Ising model on the checkerboard lattice, with J₁, J₂, J₂′ and J₃

The infinite checkerboard lattice consists of the integer points (x, y) with x + y odd, with metric R² = x² + y². Only symmetries that also keep the grid of points with x and y both even count. Each site has a spin σ = ±1, and H = Σ J σᵢσⱼ, counting each pair once, with couplings labelled by symmetry class.

class | R² | example | pairs per site
1 | 2 | (1,0) to (0,1) | 2
2 | 4 | (−1,0) to (1,0) | 1
2′ | 4 | (0,1) to (2,1) | 1
3 | 8 | (−1,0) to (1,2) | 2

Bound the ground-state energy per site, E₀, for (J₁, J₂, J₂′, J₃) = (−3, 1, 1, 1), (3, 1, 1, 1), (4, −1, 1, 1), (−4, −1, −1, 1), (3, 1, −3, 2) and (−6, 7, 3, −5).

With spatial averages C = ⟨σᵢσⱼ⟩, the energy per site is E = 2J₁C₁ + J₂C₂ + J₂′C₂′ + 2J₃C₃. An inequality that holds in every state of a small cluster can be averaged over all the cluster's symmetry images. That makes it a linear constraint on these moments in any configuration, periodic or not. Below, a, b, c, … are the values on a cluster's sites, in order, and brackets give the classes of their pairs. Each step adds a constraint that the last optimum violates, and minimizes E again. The steps were picked from a wider search, with the final certificate known.

For (−3, 1, 1, 1), E = −6C₁ + C₂ + C₂′ + 2C₃. Term by term, E ≥ −10 at the moments (C₁, C₂, C₂′, C₃) = (1, −1, −1, −1).
On the straight row a (0,−1), b (1,0), c (2,1) [ab, bc in class 1; ac in 3], ⟨(a−b+c)²⟩ = 3 − 4C₁ + 2C₃ ≥ 1, as the sum is odd, so L₁ = 1 − 2C₁ + C₃ ≥ 0. It was −2 at the last optimum; now linear programming gives E ≥ −6 at (1, −1, −1, 1).
On the right triangle a (1,0), b (0,1), c (2,1) [ab, ac in 1; bc in 2′], (b+c−a)² ≥ 1 gives L₂ = 1 − 2C₁ + C₂′ ≥ 0. It was −2; now E ≥ −4 at (1, −1, 1, 1).
On (−1,0), (1,0), (0,1) [ac, bc in 1; ab in 2], (a+b−c)² ≥ 1 gives L₃ = 1 − 2C₁ + C₂ ≥ 0. It was −2, but (0, −1, −1, −1) still reaches −4.
On (−1,0), (1,0), (1,2) [ab in 2; bc in 2′; ac in 3], (a+b+c)² ≥ 1 gives L₄ = 1 + C₂ + C₂′ + C₃ ≥ 0. It was −2; now E ≥ −10/3 at (1/3, −1/3, −1/3, −1/3).
On the centred square a (0,−1), b (2,−1), c (1,0), d (0,1), e (2,1) [ac, bc, cd, ce in 1; ad, be in 2; ab, de in 2′; ae, bd in 3], ⟨(a+b−c+d+e)²⟩ = 5 − 8C₁ + 4C₂ + 4C₂′ + 4C₃ ≥ 1, so L₅ = 1 − 2C₁ + C₂ + C₂′ + C₃ ≥ 0. It was −2/3; now E ≥ −3 at (1/2, 0, 0, 0).
The certificate is E + 3 = (3/2)L₁ + (1/2)L₂ + (1/2)L₃ + (1/2)L₅, in which no term is negative. From above, a search of periodic cells suggests σ = −1 only where x − y ≡ 1, 3 mod 8 (8-site cell). Per cell 4 of 16, 4 of 8, 4 of 8 and 8 of 16 pairs are antiparallel, which matches the optimum, so E₀ = −3.
Relative to the ordering energy (a uniformly random configuration’s energy minus this one’s), 3, the gap went 233%, 100%, 33%, 33%, 11%, 0, and dropping one constraint reopens it to 100% (L₁), 33% (L₂), 33% (L₃) or 11% (L₅). For general couplings the multipliers are (2J₃ − J₁ − J₂ − J₂′)/2 on L₁, (J₂′ − J₁ − J₂ − 2J₃)/2 on L₂, (J₂ − J₁ − J₂′ − 2J₃)/2 on L₃ and (J₁ + J₂ + J₂′ + 2J₃)/2 on L₅. Varying J₂ alone, the proof holds for 0 ≤ J₂ ≤ 2. Below 0 the structure is beaten by σ = −1 only at (1,0), (3,0), (0,1), (0,3), with periods (4,0), (0,4) (8-site 2×2 cell), with moments (0, 1, −1, −1). Above 2 it is beaten by σ = −1 only at (1,0), (0,1), (2,1), (1,2), with periods (4,0), (0,4) (8-site 2×2 cell), with moments (0, −1, 1, −1).

For (3, 1, 1, 1), E = 6C₁ + C₂ + C₂′ + 2C₃. With L₁ to L₅, E ≥ −8 at (−1, −1, 1, −1).
On the sites of L₁, (a+b+c)² ≥ 1 gives L₆ = 1 + 2C₁ + C₃ ≥ 0. It was −2; now E ≥ −6 at (−1, −1, −1, 1).
On the sites of L₂, (a+b+c)² ≥ 1 gives L₇ = 1 + 2C₁ + C₂′ ≥ 0. It was −2; now E ≥ −4 at (−1, −1, 1, 1).
On the sites of L₃, (a+b+c)² ≥ 1 gives L₈ = 1 + 2C₁ + C₂ ≥ 0. It was −2; now E ≥ −10/3 at (−1/3, −1/3, −1/3, −1/3).
On the sites of L₅, ⟨(a+b+c+d+e)²⟩ = 5 + 8C₁ + 4C₂ + 4C₂′ + 4C₃ ≥ 1, so L₉ = 1 + 2C₁ + C₂ + C₂′ + C₃ ≥ 0. It was −2/3; now E ≥ −3 at (−1/2, 0, 0, 0).
The certificate is E + 3 = (3/2)L₆ + (1/2)L₇ + (1/2)L₈ + (1/2)L₉. Take σ = −1 only where 3x + y ≡ 1, 3 mod 8 (8-site cell). Per cell 12 of 16, 4 of 8, 4 of 8 and 8 of 16 pairs are antiparallel, which matches the optimum, so E₀ = −3.
Relative to the ordering energy, 3, the gap went 167%, 100%, 33%, 11%, 0, and dropping one constraint reopens it to 100% (L₆), 33% (L₇), 33% (L₈) or 11% (L₉). As C₂′ = −(1/2)L₆ + (1/2)L₇ − (1/2)L₈ + (1/2)L₉, any configuration within ε of E₀ has −ε ≤ C₂′ ≤ ε.

For (4, −1, 1, 1), E = 8C₁ − C₂ + C₂′ + 2C₃. With L₁ to L₉, E ≥ −6 at (−1, 1, 1, 1).
The certificate is E + 6 = 2L₆ + L₇ + 2(1 + C₁) + (1 − C₂). Take σ = −1 only where x ≡ 0 mod 2 (2-site cell). Per cell 4 of 4, 0 of 2, 0 of 2 and 0 of 4 pairs are antiparallel, which matches the optimum, so E₀ = −6.
Relative to the ordering energy, 6, dropping one constraint reopens the gap to 67% (L₆) or 33% (L₇). For general couplings the multipliers are 2J₃ on L₆, J₂′ on L₇, 2J₁ − 2J₂′ − 4J₃ on (1 + C₁) and −J₂ on (1 − C₂). Varying J₃ alone, the proof holds for 0 ≤ J₃ ≤ 3/2. Above 3/2 the structure is beaten by σ = −1 only at (1,0), (3,0), (0,1), (0,3), with periods (4,0), (0,4) (8-site 2×2 cell), with moments (0, 1, −1, −1).

For (−4, −1, −1, 1), E = −8C₁ − C₂ − C₂′ + 2C₃. With L₁ to L₉, E ≥ −8 at (1, 1, 1, 1).
The certificate is E + 8 = 2L₁ + 4(1 − C₁) + (1 − C₂) + (1 − C₂′). Take σ = +1 everywhere. Per cell 0 of 4, 0 of 2, 0 of 2 and 0 of 4 pairs are antiparallel, which matches the optimum, so E₀ = −8.
Relative to the ordering energy, 8, dropping one constraint reopens the gap to 50% (L₁). As C₃ = 1 + L₁ − 2(1 − C₁), and C₃ ≤ 1 always, any configuration within ε of E₀ has 1 − (1/2)ε ≤ C₃ ≤ 1.

For (3, 1, −3, 2), E = 6C₁ + C₂ − 3C₂′ + 4C₃. With L₁ to L₉, E ≥ −8 at (0, −1, 1, −1).
The certificate is E + 8 = 3L₆ + (1 + C₂) + 3(1 − C₂′) + (1 + C₃). Take σ = −1 only at (1,0), (0,1), (2,1), (1,2), with periods (4,0), (0,4) (8-site 2×2 cell). Per cell 8 of 16, 8 of 8, 0 of 8 and 16 of 16 pairs are antiparallel, which matches the optimum, so E₀ = −8.
Relative to the ordering energy, 8, dropping one constraint reopens the gap to 50% (L₆). The simpler choice of σ = −1 only where y ≡ 0, 1 mod 4 (4-site cell) has moments (0, 0, 0, −1), so the certificate's nonzero terms are 1 + C₂ = 1 and 1 − C₂′ = 1, and it lies 1 + 3·1 = 4 above the lower bound.

For (−6, 7, 3, −5), E = −12C₁ + 7C₂ + 3C₂′ − 10C₃. With L₁ to L₉, E ≥ −20 at (0, −1, −1, 1).
The certificate is E + 20 = 3L₂ + 3L₃ + 4(1 + C₂) + 10(1 − C₃). Take σ = −1 only where x − y ≡ 1 mod 4 (4-site √2×√2 cell). Per cell 4 of 8, 4 of 4, 4 of 4 and 0 of 8 pairs are antiparallel, which matches the optimum, so E₀ = −20.
Relative to the ordering energy, 20, dropping one constraint reopens the gap to 30% (L₃). Dropping just L₂ costs nothing. The simpler choice of σ = +1 everywhere has moments (1, 1, 1, 1), so the certificate's nonzero term is 1 + C₂ = 2, and it lies 4·2 = 8 above the lower bound.

The searches whose results were kept took 0.4 s.